Proving the ground-state spin of a triangular bipyramid as a hopping varies

The five sites have one orbital each, and the nine bonds are 1–2–3–4, 1–3, 1–4, 1–5, 2–4, 2–5 and 3–5. The Hamiltonian is H = −t Σ hᵢⱼ + U Σ nᵢ↑nᵢ↓ + V Σ (nᵢ − 1)(nⱼ − 1), where hᵢⱼ = Σσ (c†ᵢσ cⱼσ + h.c.) hops along a bond. Here t = −1, U = 4 and V = 2 on the bonds, so energies are in units of |t|.

Let H(λ) be this Hamiltonian with the hopping on 1–4, 1–5, 2–4 and 2–5 multiplied by λ. E(S) is the finite model's lowest energy with three electrons and total spin S. Which spin is lowest at each point of 0.6 ≤ λ ≤ 1.6?

Lower bounds are rounded down, intervals where the spin is proved are rounded inwards, and those that contain a crossing outwards. Percentages come from the printed intervals.

Values on a grid prove nothing in between, but each E is a minimum of functions linear in λ, and so is concave. It therefore lies above the chord through any two lower bounds, between their points, and below the straight line ⟨H(λ)⟩ of any one trial state, whose slope is that state's hopping energy on the scaled bonds per unit λ. The lower bounds below come from verified Cholesky factorizations (the numbers of multiplets are 40 for S = 1/2 and 10 for S = 3/2; 0.09 s in all), and the lines from the lowest state at each point, rounded upwards.

λ | E(1/2) ≥ | line above E(1/2) | E(3/2) ≥ | line above E(3/2)
0.6 | −2.2531 | −2.3096 + 0.0945λ | −1.8186 | −0.9102 − 1.5137λ
0.9 | −2.3204 | −1.6435 − 0.752λ | −2.2875 | −0.8408 − 1.6073λ
0.95 | −2.3654 | −1.3602 − 1.058λ | −2.3682 | −0.8286 − 1.6204λ
1 | −2.4271 | −0.9035 − 1.5235λ | −2.4495 | −0.8164 − 1.6329λ
1.1 | −2.6062 | −0.2352 − 2.1553λ | −2.6140 | −0.7919 − 1.6564λ
1.11 | −2.6281 | −0.1612 − 2.2223λ | −2.6306 | −0.7894 − 1.6586λ
1.113 | −2.6348 | −0.1393 − 2.242λ | −2.6356 | −0.7887 − 1.6592λ
1.6 | −4.1420 | 1.4586 − 3.5002λ | −3.4667 | −0.6701 − 1.7478λ

The lines above E(1/2) from λ = 0.6 and 0.9 meet at λ ≈ 0.7869, at a height of −2.2352. The rival chord, under E(3/2), is at −2.1107 there and clears both ends too, so S = 1/2 on that whole interval. Between λ = 0.9 and 0.95, the chord under E(3/2) minus the line −1.6435 − 0.752λ above E(1/2) goes from 0.0328 to −0.0103, which gives S = 1/2 from 0.9 up to 0.938. Between λ = 0.95 and 0.9, the chord under E(1/2) minus the line −0.8286 − 1.6204λ above E(3/2) goes from 0.00258 to −0.03344, which gives S = 3/2 from 0.95 down to 0.9465. The points were chosen one at a time, each near the middle of a long stretch that was still open. Using every interval's chords and the lines from its two ends, they decide this much:

point added | proved | share of the range left open
0.6 and 1.6 | S = 1/2 on (0.6, 0.84) and (1.24, 1.6) | 40%
1 | S = 1/2 on (0.6, 0.85) and (1.23, 1.6); S = 3/2 on (0.99, 1.01) | 36%
1.1 | S = 1/2 on (0.6, 0.85) and (1.12, 1.6); S = 3/2 on (0.99, 1.1) | 16%
0.9 | S = 1/2 on (0.6, 0.937) and (1.118, 1.6); S = 3/2 on (0.961, 1.105) | 3.7%
0.95 | S = 1/2 on (0.6, 0.944) and (1.118, 1.6); S = 3/2 on (0.947, 1.105) | 1.6%
1.11 | S = 1/2 on (0.6, 0.9447) and (1.1152, 1.6); S = 3/2 on (0.9465, 1.1116) | 0.54%
1.113 | S = 1/2 on (0.6, 0.9447) and (1.1148, 1.6); S = 3/2 on (0.9465, 1.1134) | 0.32%

The doublet and the quartet cross somewhere in 0.9447 ≤ λ ≤ 0.9465. At λ = 0.95 their lines' slopes are −1.058 and −1.6204, so raising λ favours the quartet. The quartet and the doublet cross somewhere in 1.1134 ≤ λ ≤ 1.1148. At λ = 1.113 their lines' slopes are −1.6592 and −2.242, so raising λ favours the doublet.